Saturation field of competing exchange on a six-coordinated hexagonal net, J = (−1, 0.8, 1)

Spins 1/2 sit on an infinite six-coordinated hexagonal net. Its 3D cell has six sites (A1 to A6), and A3(−1,−1,−1) is A3 shifted by (−1,−1,−1) cells. Each cell's 18 bonds form three symmetry classes:
class 1, J₁ = −1: A1–A3(−1,−1,−1), A1–A4, A2–A4(1,0,−2), A2–A6, A3–A5(0,0,−1), A5–A6(0,1,−1) (making chains)
class 2, J₂ = 0.8: A1–A6, A1–A6(0,0,−1), A2–A3, A2–A3(0,0,−1), A4–A5, A4–A5(0,0,1) (making chains)
class 3, J₃ = 1: A1–A2, A1–A5, A2–A5(0,0,−1), A3–A4(1,0,−1), A3–A6(1,1,0), A4–A6(0,1,0) (making chains)
H = Σ J Sᵢ·Sⱼ − h Σ Sᶻᵢ counts each bond once, with ħ = 1. Bound h*, the least h at which the fully polarized state is a ground state.

Bounds are rounded outwards (lower ones down, upper ones up), and a tiny safety margin can shift even round values. Gaps come from the printed bounds.

Let p₁, p₂, p₃ average the singlet projector Π = 1/4 − S·S by class, and n average ν = 1/2 − Sᶻ. A cell's energy exceeds the polarized state's by 6p₁ − 4.8 p₂ − 6p₃ + 6hn. Since 0 ≤ Πᵢⱼ ≤ νᵢ + νⱼ, and the antiferromagnetic couplings sum to 3.6 at A1, h* ≤ 3.6.

Give a magnon, or one flipped spin, the amplitudes u = 2, 5, −5, 6, −6, 2 on A1, A2, A3, A4, A5, A6, changing sign with each step along the second axis. A bond's Π is then (Δu)²/2, and by class Σ(Δu)² is 2 × 1² + 2 × 3² + 2 × 4² = 52, 2 × 10² + 2 × 12² = 488 and 2 × 3² + 2 × 8² + 2 × 11² = 388. So h* ≥ (−52 + 0.8 × 488 + 388)/(2 × 130) = 908/325 > 2.793.

This optimized state lies below the polarized one for h under its entry, by interval arithmetic.
state | h* ≥
one magnon, with Bloch phases (0°, 0°, 70°) per cell | 3.257
A search for compact bound states of two, three or four magnons found none that beats one magnon.

Spread the coefficients of 6p₁ − 4.8 p₂ − 6p₃ + 6hn over a cluster to make an operator W, perhaps with added terms whose weights cancel over equivalent places. If W ≥ 0, then summing its symmetry copies shows that no state lies below the polarized one, so h* ≤ h. Here are two of 24 clusters tried with tuned weights, each the best trade-off of bound and simplicity in its size range:
I, a pentagon: A1, A4, A5(0,0,1), A1(0,0,1), A6
II, a pentagon with two of its 15 neighbours: A1, A2, A3, A2(0,0,1), A5, A5(0,0,−1), A6
The table has the best h at which a search by Newton's method certified each, to 0.001, with the number of free weights in brackets.
cluster | sites | equal weights | tuned weights | added pair terms | added three-site terms | gap relative to 3.257 | seconds
I | 5 | 5.755 | 3.601 (6) | 3.601 (10) | none free | 11% | 0.3
II | 7 | 4.017 | 3.258 (12) | 3.258 (34) | 3.258 (74) | 0.031% | 0.5

At h = 3.26, number the sites of II from 1 to 7 and share out these weights evenly:
Π, class 1, total 6: 3.311 over 2–7; 2.689 over 3–6
Π, class 2, total −4.8: −0.2 over 1–7; −2.381 over 2–3; −2.219 over 3–4
Π, class 3, total −6: −1.925 over 1–2; −2.115 over 1–5; 0.155 over 2–6; −2.115 over 4–5
ν, total 19.56: 3.822 over 1; 3.763 over 2; 4.19 over 3; 3.927 over 4; 3.812 over 5; −0.138 over 6; 0.184 over 7
With 1 to 6 flipped spins, W's lowest levels are 0.0025, 0.33, 1.0, 2.1, 5.6, 12, and no other sector of flipped spins goes below the least of them. Interval Cholesky factorization proves W ≥ 0.0024 outside the polarized state, where it vanishes, so h* ≤ 3.26. The table's 3.258 comes from a separate certificate at that h, with the weights tuned to seven decimals.

The best upper bound is the table's entry for II with tuned weights, whose certificate isn't printed. So 3.257 ≤ h* ≤ 3.258. The two sides are only 0.001 apart.